Bounds from concavity in the mass-imbalanced Hubbard model on the plaquette ladder at n = 1/2

Spin-½ electrons move on an infinite one-dimensional lattice with sites A, B, C and D in each cell. Each cell's bonds, with the far end's cell offset in brackets, are of three types:
  α (in plaquettes): A–B, C–D, with t↑ = 1, t↓ = 0.2
  β (in plaquettes): A–C, B–D, with t↑ = 1, t↓ = 0.2
  γ (between plaquettes): B–A(1), D–C(1), with t↑ = 0.7, t↓ = 0.14
Each site has three bonds.

  H = Σ_bonds [−t↑ T↑_ij − t↓ T↓_ij] + Σ_sites U d_i,

with T↑_ij = c†_i↑ c_j↑ + h.c., T↓_ij = c†_i↓ c_j↓ + h.c., n_i = n_i↑ + n_i↓ and d_i = n_i↑ n_i↓. Here U = 12. There are n = 1/2 electrons per site, or 2 per cell, with any magnetization, and e is the ground-state energy per site. What do energy bounds at other values of U prove about w = ⟨∂H/∂U⟩ per site, in any ground state at U = 12?

Bounds on e and w are rounded outwards (lower ones down, upper ones up). Gaps come from the printed numbers.

Here w = ⟨d_i⟩, averaged over equivalent terms. The ground state at U = 12 is a trial state at any other U, so e(U) ≤ e(12) + (U − 12)w. A lower bound at a larger U therefore limits w from below, and one at a smaller U from above.

Lower bounds come from Anderson's argument. In a symmetry-averaged state equivalent terms have equal means, so one cell of H − μ Σ n_i has the same mean as any cluster operator h with the same total coefficient for each type of term. That mean is at least the lowest level of h over all particle numbers. All sites are equivalent. The coefficients are optimized on the sites A0 B0 D0 A1, and then on A0 B0 C0 D0 A1 B1 C1 D1, there with T_ij and S_i·S_j allowed on further pairs (T_ij = Σ_σ (c†_iσ c_jσ + h.c.) and S_i the spin at i), in 7 s a point. Sites are named by position, so B1 is site B of cell 1. Upper bounds are from matrix-product states of bond dimension up to 56. The gap between the two is given relative to the energy that the upper bound gains over uncorrelated sites, filled at random so as to minimize just the on-site terms. These have energy 0.

At U = 12, with sites numbered from 1 as listed, the coefficients on four sites, at μ = 0, round to
  h = −0.4 T↓_12 − 0.4 T↓_23 − 0.28 T↓_24 − 2 T↑_12 − 2 T↑_23 − 1.4 T↑_24 + 12 d_1 + 12 d_2 + 12 d_3 + 12 d_4.
With 0, 1, 2, … electrons the lowest levels are about 0.00, −3.156, −3.156, −3.156, −0.88, 8.84, 20.84, 32.84, 48.00. The proved minimum gives e ≥ −3.1560/4 = −0.789.

At U = 24, the coefficients on four sites, at μ = 0, round to
  h = −0.4 T↓_12 − 0.4 T↓_23 − 0.28 T↓_24 − 2 T↑_12 − 2 T↑_23 − 1.4 T↑_24 + 24 d_1 + 24 d_2 + 24 d_3 + 24 d_4.
The levels are about 0.00, −3.156, −3.156, −3.156, −0.46, 20.84, 44.84, 68.84, 96.00. The proved minimum gives e ≥ −3.1560/4 = −0.789.

The table's other lower bounds, including all those on 8 sites, come from separate certificates that are not shown. Unless stated otherwise, what follows uses the better lower bound in each row.
U | lower bound, 4 sites | lower bound, 8 sites | upper bound | gap
0 | −0.866 | −0.711 | – | –
3 | −0.790 | −0.676 | – | –
6 | −0.789 | −0.676 | −0.640 | 5.6%
9 | −0.789 | −0.676 | – | –
12 | −0.789 | −0.676 | −0.640 | 5.6%
18 | −0.789 | −0.676 | – | –
24 | −0.789 | −0.676 | −0.640 | 5.6%
36 | −0.789 | −0.676 | – | –
48 | −0.789 | −0.676 | – | –

The chords from U = 12 are:
  to 0: w ≤ (−0.640 + 0.711)/12 ≤ 0.006
  to 3: w ≤ (−0.640 + 0.676)/9 ≤ 0.004
  to 6: w ≤ (−0.640 + 0.676)/6 ≤ 0.006
  to 9: w ≤ (−0.640 + 0.676)/3 ≤ 0.012
  to 18: w ≥ (−0.676 + 0.640)/6 ≥ −0.006
  to 24: w ≥ (−0.676 + 0.640)/12 ≥ −0.003
  to 36: w ≥ (−0.676 + 0.640)/24 ≥ −0.002
  to 48: w ≥ (−0.676 + 0.640)/36 ≥ −0.001
So −0.001 ≤ w ≤ 0.004, from U = 48 and 3. The trial state has 0.000 (uncertified). With four sites the range is −0.005 to 0.017. The short chord to 18 is not the best, and over so small a step the gap 0.036 amounts to 0.0060 in w. The lower limit adds nothing to the obvious w ≥ 0.

At U = 6 the best chords go to 48 and 0: w ≥ (−0.676 + 0.640)/42 ≥ −0.001 and w ≤ (−0.640 + 0.711)/6 ≤ 0.012, against 0.000 in the trial state.
At U = 24 the best chords go to 48 and 3: w ≥ (−0.676 + 0.640)/24 ≥ −0.002 and w ≤ (−0.640 + 0.676)/21 ≤ 0.002, against 0.000 in the trial state.
These two ranges overlap, so they do not prove that w changes at all. Concavity also fills in the table: e(15) is at least the average of −0.676 and −0.676, so at least −0.676, and at most −0.640 + 3 × (0.004) ≤ −0.628.